Bounds on the lowest ²B₁ and ⁴A₂ levels of He₂H₂³⁺ (butterfly, R = 1.5 bohr)

Three electrons move in the continuum around fixed nuclei: two equilateral triangles of side R share the edge He(1)–He(2) and have their tips at H(1) and H(2), with a dihedral angle of 120°, where R = 1.5. In atomic units Ĥ = h₁ + h₂ + h₃ + 1/r₁₂ + 1/r₁₃ + 1/r₂₃, with h = −∇²/2 − 2/r_He(1) − 2/r_He(2) − 1/r_H(1) − 1/r_H(2). Energies omit the nuclear repulsion, 4·2/1.5 + 4/1.5 + 1/2.25 ≈ 8.444. The point group is C2v, with He(1) at (0.75, 0, −0.22), He(2) at (−0.75, 0, −0.22), H(1) at (0, 1.13, 0.43) and H(2) at (0, −1.13, 0.43). In each of the sectors ²B₁ (transforming like x) and ⁴A₂ (transforming like xy), the levels are E₀ ≤ E₁ ≤ …, with each multiplet counted once. Enclose E₀.

Bounds are rounded outwards (lower ones and ρ down, upper ones up). Percentage gaps come from the printed numbers.

The simplest bound unites the centres. With the hydrogen-like g_A = −∇²/2 − 6/r_A, h = (1/3)g_He(1) + (1/3)g_He(2) + (1/6)g_H(1) + (1/6)g_H(2), so dropping the repulsion and filling each g's shells gives at least −40.5 for doublets (1s² 2s) and −27 for quartets (1s 2s 2p). The states of h below −0.86 are counted by the eigenvalues above 1 of its Birman–Schwinger kernel. Expanding that in 2024 Sturmians, with a bound on the rest, shows that eigenvalue number 30 is at most 0.953, so there are only 29: 12×a₁ + 7×b₁ + 7×b₂ + 3×a₂. Gaussian orbitals |i⟩ approximate those, and 3×a₁ + b₂ + a₂ + 2×b₁ more allow for correlation. Bounds on their residuals prove h ≥ Σ eᵢ|i⟩⟨i| − 0.86(1 − P), where P projects on all 36. These are the main ones used below, with their radius about the centre of charge, their mean inverse distance from each kind of centre (which shows where they sit) and their e:

orbital | √⟨r²⟩ | ⟨1/r_He(1)⟩ | ⟨1/r_H(1)⟩ | e
1a₁ | 0.951 | 1.36 | 0.75 | −5.092
1b₁ | 1.13 | 1.47 | 0.65 | −4.084
1b₂ | 1.44 | 0.72 | 0.97 | −3.190
2a₁ | 1.47 | 0.77 | 0.82 | −2.942
2b₁ | 2.2 | 0.61 | 0.51 | −1.890
2b₂ | 2.1 | 0.54 | 0.59 | −1.838
3b₁ | 2.5 | 0.57 | 0.41 | −1.738
3b₂ | 3.0 | 0.42 | 0.46 | −1.552
4b₂ | 3.0 | 0.40 | 0.42 | −1.183

Without repulsion a configuration has its bare energy, the sum of its e. Bazley's projection restores part of the repulsion: by Cauchy–Schwarz, 1/r₁₂ is at least the operator that is (Q r₁₂ Q)⁻¹ on a set Q of orbital pairs and 0 elsewhere. One use of it is to split Ĥ into pairs, as half the sum of hᵢ + hⱼ + 2/rᵢⱼ. Each term is then above −7.894 (³B₁) as a triplet and −8.425 (¹A₁) as a singlet. That gives (3/4)(−7.894 − 8.425) ≥ −12.240 for doublets, which have on average 3/2 pairs of each kind, and (3/2)(−7.894) ≥ −11.841 for quartets, whose three pairs are all triplets. With the three projected repulsions kept together, a state with an electron outside P is only known to lie above the other two electrons' bound plus that electron's −0.86. That is a ceiling on the bounds, at −9.251 − 0.86 = −10.111 for doublets and −8.523 − 0.86 = −9.383 for quartets. With all pairs in Q, the sectors with the lowest bounds are:

sector | lowest configuration | bare | configurations | E₀ ≥
²B₁ | (1a₁)² 1b₁ | −5.092 − 5.092 − 4.084 = −14.268 | 3945 | −11.802
²B₂ | (1a₁)² 1b₂ | −5.092 − 5.092 − 3.190 = −13.374 | 3824 | −11.180
²A₁ | 1a₁ (1b₁)² | −5.092 − 4.084 − 4.084 = −13.260 | 4111 | −10.984
²A₂ | 1a₁ 1b₁ 1b₂ | −5.092 − 4.084 − 3.190 = −12.366 | 3660 | −10.408
⁴A₂ | 1a₁ 1b₁ 1b₂ | −5.092 − 4.084 − 3.190 = −12.366 | 1760 | −10.503
⁴B₁ | 1a₁ 1b₁ 2a₁ | −5.092 − 4.084 − 2.942 = −12.118 | 1815 | −10.280
⁴A₁ | 1a₁ 1b₁ 2b₁ | −5.092 − 4.084 − 1.890 = −11.066 | 1793 | −9.524
⁴B₂ | 1a₁ 1b₂ 2a₁ | −5.092 − 3.190 − 2.942 = −11.224 | 1772 | −9.509

The next bare energies in ²B₁ are 1a₁ 1b₁ 2a₁ at −12.118, (1a₁)² 2b₁ at −12.074 and (1a₁)² 3b₁ at −11.922. The next bare energies in ⁴A₂ are 1a₁ 1b₁ 2b₂ at −11.014, 1a₁ 1b₁ 3b₂ at −10.728 and 1a₁ 1b₁ 4b₂ at −10.359. With Q limited to pairs of the lowest orbitals (44 s in all), the ceiling and the first two levels' bounds are:

orbitals | ²B₁ ceiling | E₀ ≥ | E₁ ≥ | ⁴A₂ ceiling | E₀ ≥ | E₁ ≥
2 | −10.191 | −11.994 | −11.516 | −9.433 | −11.764 | −10.412
3 | −10.184 | −11.987 | −11.516 | −9.433 | −10.620 | −10.412
4 | −10.177 | −11.976 | −11.208 | −9.433 | −10.618 | −10.412
6 | −10.155 | −11.931 | −11.186 | −9.415 | −10.593 | −10.394
9 | −10.153 | −11.917 | −11.032 | −9.412 | −10.570 | −10.105
13 | −10.147 | −11.899 | −10.455 | −9.408 | −10.553 | −9.732
29 | −10.139 | −11.878 | −10.293 | −9.402 | −10.537 | −9.465
32 | −10.119 | −11.845 | −10.271 | −9.391 | −10.522 | −9.451
36 | −10.111 | −11.802 | −10.251 | −9.383 | −10.503 | −9.441

For a normalized ψ of K symmetrized correlated Gaussians, λ = ⟨Ĥ⟩ is an upper bound and r = (Ĥ − λ)ψ is the residual. If λ < ρ ≤ E₁, then (Ĥ − E₀)(Ĥ − ρ) ≥ 0, which gives Temple's E₀ ≥ λ − ‖r‖²/(ρ − λ). Even with half its kinetic energy, h is certified to stay above −7.3. So with T the electrons' kinetic energy and any s > 0, Ĥ + c ≥ (T + s)/2 for c = 21.9 + s/2. Dividing the product by Ĥ + c discounts the residual's short wavelengths, and gives the weighted bound E₀ ≥ λ − μ(ρ + c)/(ρ − λ) for a certified μ ≥ 2⟨r|(T + s)⁻¹|r⟩. Both norms are rounded up far enough to cover the rounding of λ.

²B₁ has ρ = −10.251, s = 5 and c = 24.4:

K | λ | ‖r‖² | μ | Temple's bound | weighted bound | seconds
2 | −11.482 | 11.6 | 0.294 | −20.91 | −14.862 | 0.2
4 | −11.593 | 8.63 | 0.155 | −18.03 | −13.228 | 0.4
8 | −11.651 | 6.76 | 0.0767 | −16.48 | −12.427 | 1.1
16 | −11.682 | 4.17 | 0.0305 | −14.60 | −11.984 | 3.3
32 | −11.6948 | 2.35 | 0.00981 | −13.33 | −11.7910 | 9.0
64 | −11.6983 | 1.34 | 0.00281 | −12.625 | −11.7258 | 29
128 | −11.69936 | 0.745 | 0.000764 | −12.214 | −11.70683 | 110

In the last row ρ − λ = 1.44836, so the weighted bound subtracts 0.000764·14.149/1.44836 ≤ 0.00747.

⁴A₂ has ρ = −9.441, s = 5 and c = 24.4:

K | λ | ‖r‖² | μ | Temple's bound | weighted bound | seconds
2 | −10.277 | 10.1 | 0.251 | −22.4 | −14.769 | 0.2
4 | −10.389 | 6.70 | 0.107 | −17.46 | −12.078 | 0.4
8 | −10.431 | 4.76 | 0.0482 | −15.24 | −11.160 | 1
16 | −10.453 | 3.81 | 0.0204 | −14.22 | −10.755 | 2.8
32 | −10.4614 | 1.76 | 0.00611 | −12.19 | −10.5510 | 10
64 | −10.4637 | 1.04 | 0.00158 | −11.49 | −10.4869 | 32
128 | −10.46432 | 0.448 | 0.000420 | −10.903 | −10.47046 | 120

In the last row ρ − λ = 1.02332, so the weighted bound subtracts 0.000420·14.959/1.02332 ≤ 0.00614.

Here are the lower bounds together. In brackets is each one's gap to the best upper bound, relative to the ionization energy (the ion's ground energy, from a separate trial function, less this level's upper bound: −9.207 + 11.699 = 2.492 for ²B₁) and the mean electron repulsion (1.809 for ⁴A₂).

method | ²B₁ | ⁴A₂
united centres | −40.5 (1156%) | −27 (914%)
bare | −14.268 (103%) | −12.366 (105%)
pairs | −12.240 (22%) | −11.841 (76%)
Bazley, 36 orbitals | −11.802 (4.1%) | −10.503 (2.1%)
Temple | −12.214 (21%) | −10.903 (24%)
weighted | −11.70683 (0.30%) | −10.47046 (0.34%)
E₀ ∈ | [−11.70683, −11.69936] | [−10.47046, −10.46432]

⁴A₂ − ²B₁ is in [1.22890, 1.24251], and the first row whose bound on ⁴A₂ proves that order is "Bazley, 36 orbitals". Adding at least 8.444 for the centres puts ²B₁ above −3.263, at least 1.584 above separated ground-state He + He⁺ + H⁺ + H⁺ (at most −(2 − 5/16)² − 2 ≤ −4.847, by a screened 1s² trial function). Adding at least 8.444 for the centres puts ⁴A₂ above −2.027, at least 2.473 above separated ground-state He⁺ + He⁺ + H + H⁺ (−2 − 2 − 1/2 = −4.5). The lowest doublet is ²B₁, as the same methods give ²B₂ ≥ −11.180, ²A₁ ≥ −10.984 and ²A₂ ≥ −10.408. The lowest quartet is ⁴A₂, as the same methods give ⁴B₁ ≥ −10.280, ⁴A₁ ≥ −9.524 and ⁴B₂ ≥ −9.509. The last trial functions have these means, which are not bounds (Σ runs over the electrons or their pairs, and equivalent centres are averaged):

state | kinetic energy | r₁₂ | Σ1/rᵢⱼ | Σ1/r_He(1) | Σ1/r_H(1)
²B₁ | 5.655 | 1.58 | 2.374 | 3.866 | 2.133
⁴A₂ | 5.871 | 1.88 | 1.809 | 3.387 | 2.298